Bosons with density-assisted hopping on the zigzag chain at filling 1

Each site of the infinite zigzag chain (short bonds join i to i + 1, and long bonds i to i + 2) holds any number of bosons, n = b†b. A site has 2 short bonds and 2 long bonds.
H = −Σ_short K_ij − ¼ Σ_long K_ij + Σ u_i, with K_ij = b_i†b_j + ¼b_i†(n_i + n_j)b_j + h.c. and u = (5/2)n(n − 1).
Bound e, the lowest energy per site at mean density ⟨n⟩ = 1.

Bounds and percentage ranges are rounded outwards (lower ends down, upper ends up). Gaps and other percentages come from the printed numbers.

Anderson's bound writes H as a sum of overlapping cluster Hamiltonians h, each at least its lowest level. A chemical potential handles the density: replacing u by v = u + 0.5n shifts e by 0.5. Each h conserves N = Σ n, so small N can be diagonalized (levels at or near the minimum are rounded down, to certified floors). For the tail of large N, h is bounded by a sum of one-site floors, since K_ij ≤ κ_i + κ_j with κ = ¾n + ½n².
A short bond has h = −K₁₂ + 0.4(v₁ + v₂). On |1, 1⟩, |2, 0⟩ (symmetrized) it is [0.4, −5/2; −5/2, 2.4]. For N = 0…4 the lowest levels are 0, −0.8, −1.2926, −1.259, −0.739. For whole n the floor is 0.5n² − 1.55n ≥ 0.96n − 3.03 on each end, so h ≥ 0.96N − 6.06, which is at least −1.26 from N = 5 on.
A long bond has 1/4 times the h of a short bond.
So e ≥ −0.5 − 1.2926 − 0.3232 ≥ −2.116.

For the star of bonds around a site, let h be 0.54u + 0.36n at the centre, plus the mean of 0.38u + 0.47n − K over its 2 short neighbours, plus the mean of 0.08u + 0.18n − 0.25K over its 2 long neighbours. For N = 0…8 the lowest levels are 0, −0.44, −0.697, −0.825, −0.8775, −0.8778, −0.825, −0.718, −0.558, and none is below −0.344 from there to N = 15. For whole n the floor is 0.725n² − 1.9275n ≥ 0.3n − 1.555 on the centre, 0.225n² − 0.615n ≥ 0.3n − 0.93 on each of 2 tips and 0.0375n² − 0.10375n ≥ 0.3n − 1.08125 on each of 2 tips, so h ≥ 0.3N − 5.5775, which is at least −0.7775 from N = 16 on. The stars add up to H with u replaced by u + 1.01n, so e ≥ −1.01 − 0.8778 ≥ −1.888.

Trial states bound e from above. The best Gutzwiller product of one-site states that was found has probabilities P(0), P(1), … ≈ 0.251, 0.529, 0.192, 0.026, 0.002, <0.001, … with |⟨b⟩| = 0.95. From its unrounded amplitudes, on-site energy 1.415 and hopping −3.155 give e ≤ −1.740. Products of clusters of 2 sites, holding 1/2 of the short bonds, give −1.754. Matrix-product states of bond dimension 2, 4, 8 and 12 give −1.803, −1.815, −1.816 and −1.816.

In the table, a cluster's bonds first have equal weights within a class, each with its share of its ends. Then each u, n and bond gets its own weight. The chemical potential is optimized for every entry. Sectors up to the listed N (lower for a row's smaller clusters) are certified one by one, on symmetric states, which hold the lowest level by Perron–Frobenius. A double star is a bond and every bond that touches it. A star's rim is the bonds among its tips. 'With all neighbours' adds every adjacent site, and all bonds among them. An asterisk means that the tail's floor is reached, so a higher N could do better. Gaps from the reweighted bounds to −1.816 are relative to T = 3.07, the size of the hopping energy in the matrix-product state.
clusters | sites | N ≤ | states in the largest sector | e ≥ (equal) | e ≥ (reweighted) | gap | seconds
bonds | 2, 2 | 24 | 13 | −2.116 | −2.116 | 9.8% | 0.2
triangles | 3 | 8 | 25 | −1.981 | −1.980 | 5.3% | 0.06
two triangles on one bond | 4 | 10 | 146 | −1.921 | −1.918 | 3.3% | 0.1
stars | 5 | 16 | 1485 | −1.891 | −1.888 | 2.3% | 0.9
stars with their rims | 5 | 13 | 1204 | −1.891 | −1.885 | 2.2% | 0.6
6 consecutive sites | 6 | 18 | 16852 | −1.874 | −1.865 | 1.6% | 5
double stars | 6, 7 | 21 | 148148 | −1.864 | −1.854* | 1.2% | 100
triangles with all neighbours | 7 | 21 | 148148 | −1.863 | −1.853 | 1.2% | 69
bonds with all neighbours | 6, 7 | 21 | 148148 | −1.868 | −1.854 | 1.2% | 93

Once averaged over the lattice's symmetries, a state has the same ⟨n⟩, ⟨u⟩ and ⟨K⟩ throughout each class, and reweighting exploits that. The optimum of the equally weighted triangles with all neighbours has these uncertified averages:
part | averages | its best share of the class's u or K
α: 2 sites of degree 4 | ⟨n⟩ = 1.00, ⟨u⟩ = 1.21 | 0.48
β: 1 site of degree 4 | ⟨n⟩ = 1.00, ⟨u⟩ = 1.21 | 0.27
γ: 2 sites of degree 3 | ⟨n⟩ = 1.01, ⟨u⟩ = 1.20 | 0.20
δ: 2 sites of degree 2 | ⟨n⟩ = 1.00, ⟨u⟩ = 1.11 | 0.05
2 short bonds α–β | ⟨K⟩ = 2.45 | 0.58
1 long bond α–α | ⟨K⟩ = 2.38 | 0.30
2 short bonds α–γ | ⟨K⟩ = 2.46 | 0.34
2 long bonds α–δ | ⟨K⟩ = 2.41 | 0.34
2 long bonds β–γ | ⟨K⟩ = 2.39 | 0.36
2 short bonds γ–δ | ⟨K⟩ = 2.46 | 0.08
After reweighting, ⟨u⟩ = 1.21 on sites, ⟨K⟩ = 2.46 on short bonds and ⟨K⟩ = 2.42 on long bonds. Leaving the weights of n, of u or of the bonds unoptimized gives −1.854, −1.863 or −1.862. With all weights free, also making equivalent sites agree on every P(n) up to n = 4 adds nothing visible. At the reweighted optimum (−1.853) the 7-site cluster has N = 7, and P(n) ≈ 0.224, 0.571, 0.188, 0.017, <0.001, … on a site of degree 4, against 0.229, 0.562, 0.189, 0.019, 0.001, <0.001, … in the matrix-product state. Thus −1.853 ≤ e ≤ −1.816, and the Gutzwiller bound is too high by 2.4% to 3.7% of T.

With the hopping scaled by s, using reweighted stars with their rims:
s | e ≥ | Gutzwiller e ≤ | its largest |⟨b⟩|
1/4 | −0.105 | 0.000 | 0
1/2 | −0.509 | −0.333 | 0.82
3/4 | −1.148 | −0.983 | 0.92
5/4 | −2.667 | −2.551 | 0.97
As e is concave in s, the true hopping energy at s = 1 is at least (−2.667 + 1.816)/0.25 = −3.404 and at most (−1.816 + 1.148)/0.25 = −2.672.